An exciton in a square quantum well

An electron and a hole with m_h/m_e = 1.5 lie between hard walls at z = 0 and 1.5. With p their relative momentum in the plane and r their distance, H = ½p² − 0.3∂²/∂z_e² − 0.2∂²/∂z_h² − 1/r, in effective atomic units. In the continuum, enclose E, the lowest level with L_z = −1 that is even about the midplane, measured from (2/9)π².

Bounds are rounded outwards (lower ones down, upper ones up), with the costs Δ rounded down, and θ and the lowest K up. Percentages come from the printed bounds, and the one after “at most” is rounded up.

With ρ the distance in the plane, 1/r ≤ 1/ρ gives the two-dimensional level n = 3/2, E ≥ −2/9.

Subband n is sin(nπz/1.5). The next six pairs of electron and hole subbands of even parity, (2, 2), (1, 3), (3, 1), (2, 4), (3, 3) and (1, 5), cost 3, 16/5, 24/5, 39/5, 8 and 48/5 times (2/9)π² more than the lowest, or at least Δ = 6.57, 7.01, 10.5, 17.1, 17.5 and 21. Hydrogen's level n = 2 gives ⟨1/r⟩ ≤ √(2⟨K⟩)/2 for the whole kinetic energy K. The ratio of that bound to K's excess over the threshold falls as K grows. So in the higher subbands it is greatest at their lowest K, about 8.78, where it's √17.56/13.14 ≤ θ = 0.32. So 0.68Δ is left after the attraction. Let V(ρ) be the elements of 1/r from the lowest subband, with V₁ the diagonal one. Keeping that subband alone, the planar well of depth V₁ bounds E from above. Completing a square with each higher subband's remaining cost gives the deeper well W = V₁ + ΣV²/(0.68Δ), which bounds it from below. The table shows three of the V. Its W sums five, unrounded, and charges the rest of the variance to the sixth Δ.
ρ | 1/ρ | V₁ | V to (2, 2) | V to (1, 3) | V to (3, 1) | variance of 1/r | W | 0.96/ρ + 0.012
0.06 | 16.7 | 5.35 | 2.1 | −1.1 | −1.1 | 18 | 7.62 | 16.0
0.1 | 10.0 | 4.36 | 1.5 | −0.80 | −0.80 | 7.1 | 5.37 | 9.61
0.2 | 5.00 | 3.09 | 0.81 | −0.44 | −0.44 | 1.5 | 3.34 | 4.81
0.3 | 3.33 | 2.42 | 0.49 | −0.27 | −0.27 | 0.47 | 2.50 | 3.21
0.5 | 2.00 | 1.68 | 0.22 | −0.12 | −0.12 | 0.084 | 1.70 | 1.93
0.9 | 1.11 | 1.03 | 0.064 | −0.037 | −0.037 | 0.0070 | 1.04 | 1.08
2 | 0.500 | 0.491 | 0.0081 | −0.0047 | −0.0047 | 1.1e-4 | 0.491 | 0.492
3 | 0.333 | 0.331 | 0.0026 | −0.0015 | −0.0015 | 1.1e-5 | 0.331 | 0.332
5 | 0.200 | 0.199 | 5.7e-4 | −3.3e-4 | −3.3e-4 | 5.6e-7 | 0.199 | 0.204
8 | 0.125 | 0.125 | 1.4e-4 | −8.3e-5 | −8.3e-5 | 3.5e-8 | 0.125 | 0.132
The last column is proved to exceed W, so E ≥ −0.012 − 0.96²/(2·1.5²) ≥ −0.217. The mean squared separation along z is 2.25·(1/6 − 1/π²) ≈ 0.147, so far out V₁ ≈ 1/ρ − 0.0735/ρ³.

Fine staircases put V₁'s level between −0.208952 and −0.208894, so E ≤ −0.208894. All the V² add up to the variance of 1/r in the lowest subband, so W's sum can stop after a few terms, with the remainder charged to the next Δ:
terms | next Δ | lower | gap/binding | seconds
0 | 6.57 | −0.209368 | 0.23% | 0.7
1 | 7.01 | −0.209355 | 0.22% | 0.7
2 | 10.5 | −0.209312 | 0.20% | 0.7
3 | 17.1 | −0.209295 | 0.19% | 0.7
5 | 21 | −0.209292 | 0.19% | 0.8
So one subband misses at most 0.20% of the binding energy, which is taken at the upper bound. The staircases' own error is 15% of the last gap.

The one-subband state has ⟨ρ⟩ ≈ 3.20 and ⟨V₁⟩ ≈ 0.400, and ⟨V²⟩/Δ is 9.2e-4/6.57 ≈ 1.4e-4 for (2, 2), 2.9e-4/7.01 ≈ 4.1e-5 for (1, 3), 2.9e-4/10.5 ≈ 2.8e-5 for (3, 1), 3.0e-5/17.1 ≈ 1.8e-6 for (2, 4) and 1.4e-4/17.5 ≈ 8.0e-6 for (3, 3) (uncertified).

Scaling the width, with each E measured from its own subband:
width | θ | lower | upper | gap/binding
0.45 | 0.096 | −0.2202832 | −0.2202147 | 0.031%
0.9 | 0.2 | −0.216043 | −0.215923 | 0.056%
1.2 | 0.26 | −0.212722 | −0.212503 | 0.10%
1.5 | 0.32 | −0.209292 | −0.208894 | 0.19%
1.8 | 0.39 | −0.205926 | −0.205218 | 0.34%